A lower bound from overlapping impurity models for a 12-site piece of the triangular lattice in the Hubbard model

The sites, with one orbital each, lie on a triangular grid:

 1   2   3           4
   5       6   7   8   9
            10      11
          12

The 15 nearest-neighbour bonds are 1–2–3, 6–7–8–9, 1–5, 2–5, 3–6, 4–8, 4–9, 6–10, 7–10, 8–11, 9–11 and 10–12. The Hamiltonian is H = −t Σ hᵢⱼ + U Σ nᵢ↑nᵢ↓, where hᵢⱼ = Σσ (c†ᵢσ cⱼσ + h.c.) hops along a bond. Here t = 1 and U = 1, so energies are in units of t.

We bound E₀, the lowest energy of this finite lattice model with 11 electrons, by writing H as small impurity models plus free electrons.

Bounds are rounded outwards (lower ones down, upper ones up). Gaps and their percentages come from the printed numbers.

The one-electron levels are −2.815, −2.313, −2.038, −0.676, −0.223, 0, 0.650, 1, 1.222, 1.417, 1.810 and 1.965, so 11 free electrons leave an open shell, with one in the orbital at 0. The best determinant found gives −13.636 and a Lanczos vector of spin 1/2 over 731,808 determinants gives E₀ ≤ −13.795. The difference, 0.159, serves as the correlation energy.

Let P be the spin-summed density matrix of free electrons at a temperature τ. For τ = 0.2, the best of seven tried for single sites, the chemical potential is 0.09 and the occupations, each rounded from its full value, are over 1.99 (×3), 1.96, 1.66, 1.23, 0.12, 0.02, 0.01 and under 0.01 (×3). In P, site i is tied to just one other orbital, its bath fᵢ ∝ Σ Pᵢⱼcⱼ over j ≠ i. Since n↑n↓ = 0.5(n − 1)² + 0.5(n − 1), we take from H, for each site, the two-orbital piece 0.5(nᵢ − 1)² − vΣσ(c†ᵢσfᵢσ + h.c.) + a(nᵢ − 1) + b(Σσ f†ᵢσfᵢσ − 1), with fᵢ normalized. What remains has no interaction, and the lowest energies of all the parts add up to a lower bound, although the fᵢ overlap. A piece's lowest energy is taken over all electron numbers. Below, fᵢ is row i of 100P, rounded and without its smallest entries, for the first of the equivalent sites; v, a and b are tuned; and the slack is the piece's mean in the symmetry-averaged trial state less its bound.

sites | fᵢ ∝ | v | a | b | energy ≥ | slack
1, 5 | 74c₅ + 53c₂ − 16c₃ − 14c₆ + 9c₇ + 5c₈ − 4c₉ + 4c₁₀ | 0.45 | 0.31 | −0.03 | −0.7200 | 0.013
2 | 55c₃ + 53c₁ + 53c₅ − 14c₇ + 11c₆ − 7c₁₀ + 5c₉ − 4c₈ + 3c₄ + 3c₁₁ | 0.57 | −0.19 | −0.52 | −0.9473 | 0.018
3 | 62c₆ + 55c₂ − 18c₇ − 16c₁ − 16c₅ − 13c₈ − 12c₁₂ + 9c₉ − 9c₁₀ + 4c₄ + 4c₁₁ | 0.38 | 0.18 | 0.4 | −0.5660 | 0.023
4, 11 | 52c₉ + 43c₈ − 23c₁₁ − 7c₆ + 6c₁₂ − 5c₁₀ + 4c₃ + 3c₂ − 3c₇ | 0.16 | 0.08 | 0.11 | −0.1564 | 0.071
6 | 62c₃ + 54c₇ + 40c₁₀ − 14c₁ − 14c₅ + 11c₂ − 11c₁₂ − 9c₉ − 7c₄ − 7c₁₁ + 5c₈ | 0.52 | −0.33 | −0.57 | −0.8383 | 0.019
7 | 54c₆ + 46c₁₀ + 43c₈ − 23c₁₂ − 18c₃ − 14c₂ − 12c₉ + 9c₁ + 9c₅ − 3c₄ − 3c₁₁ | 0.31 | 0.27 | 0.27 | −0.4186 | 0.047
8 | 51c₉ + 43c₄ + 43c₇ + 43c₁₁ − 17c₁₂ − 13c₃ + 5c₁ + 5c₅ + 5c₆ − 4c₂ | 0.34 | 0.04 | −0.25 | −0.5031 | 0.030
9 | 52c₄ + 52c₁₁ + 51c₈ + 13c₁₂ − 12c₇ + 9c₃ − 9c₆ − 6c₁₀ + 5c₂ − 4c₁ − 4c₅ | 0.34 | 0.26 | −0.06 | −0.5094 | 0.028
10 | 75c₁₂ + 46c₇ + 40c₆ − 9c₃ − 7c₂ − 6c₉ − 5c₄ − 5c₁₁ + 4c₁ + 4c₅ | 0.44 | −0.23 | −0.31 | −0.6669 | 0.016
12 | 75c₁₀ − 23c₇ − 17c₈ + 13c₉ − 12c₃ − 11c₆ + 6c₄ + 6c₁₁ | 0.25 | 0.07 | 0.24 | −0.3231 | 0.035

The 12 pieces add up to at least −6.5255. H's one-body matrix less theirs has eigenvalues e = −2.026, −1.032, −0.684, 0.002, 0.005, 0.008, 0.010, 0.011, 0.556, 0.647, 1.079 and 1.215, and the remainder is Σ e(n − 1) over those orbitals, plus (U/2)(11 − 12) = −0.5. With 11 electrons Σ e(n − 1) is at least −7.254, so E₀ ≥ −0.5 − 7.254 − 6.5255 = −14.2795. The 12 pieces' slacks add up to 0.384, which is 79% of the 0.4845 between this and the upper bound.

With P unrounded, τ sets how far the baths reach. A piece can also be a bond with its baths (orthogonalized to it and each other), any one-body terms and tuned shares of U. Each bound is found and verified in about 0.2 s for sites and 1 s for bonds, and gaps are shares of the correlation energy.

τ | neighbours' share of Σ Pᵢⱼ², i ≠ j | E₀ ≥ from 12 sites | gap | E₀ ≥ from 15 bonds | gap
0.1 | 88% | −14.273 | 301% | −13.900 | 66%
0.2 | 90% | −14.255 | 289% | −13.918 | 77%
0.3 | 93% | −14.327 | 335% | −13.940 | 91%
0.5 | 97% | −14.488 | 436% | −13.952 | 99%
0.7 | 99% | −14.516 | 453% | −13.956 | 101%
1 | 99.6% | −14.530 | 462% | −13.964 | 106%
2 | >99.9% | −14.563 | 483% | −13.978 | 115%

Without baths, the bounds and gaps are −15.899 (1323%) for sites, −15.261 (922%) for bonds, −14.459 (418%) for triples and −14.053 (162%) for connected sets of four. At best, −13.900 ≤ E₀ ≤ −13.795. At other U, the best of those temperatures give:

U | best determinant | E₀ ≤ | τ | E₀ ≥ from sites | gap | τ | E₀ ≥ from bonds | gap
0.5 | −14.8751 | −14.9144 | 0.1 | −15.0807 | 423% | 0.1 | −14.9503 | 91%
2 | −11.202 | −11.844 | 0.3 | −13.047 | 187% | 0.1 | −12.179 | 52%
4 | −7.406 | −9.041 | 1 | −11.392 | 144% | 1 | −9.817 | 47%
8 | −4.678 | −6.374 | 2 | −9.696 | 196% | 2 | −7.667 | 76%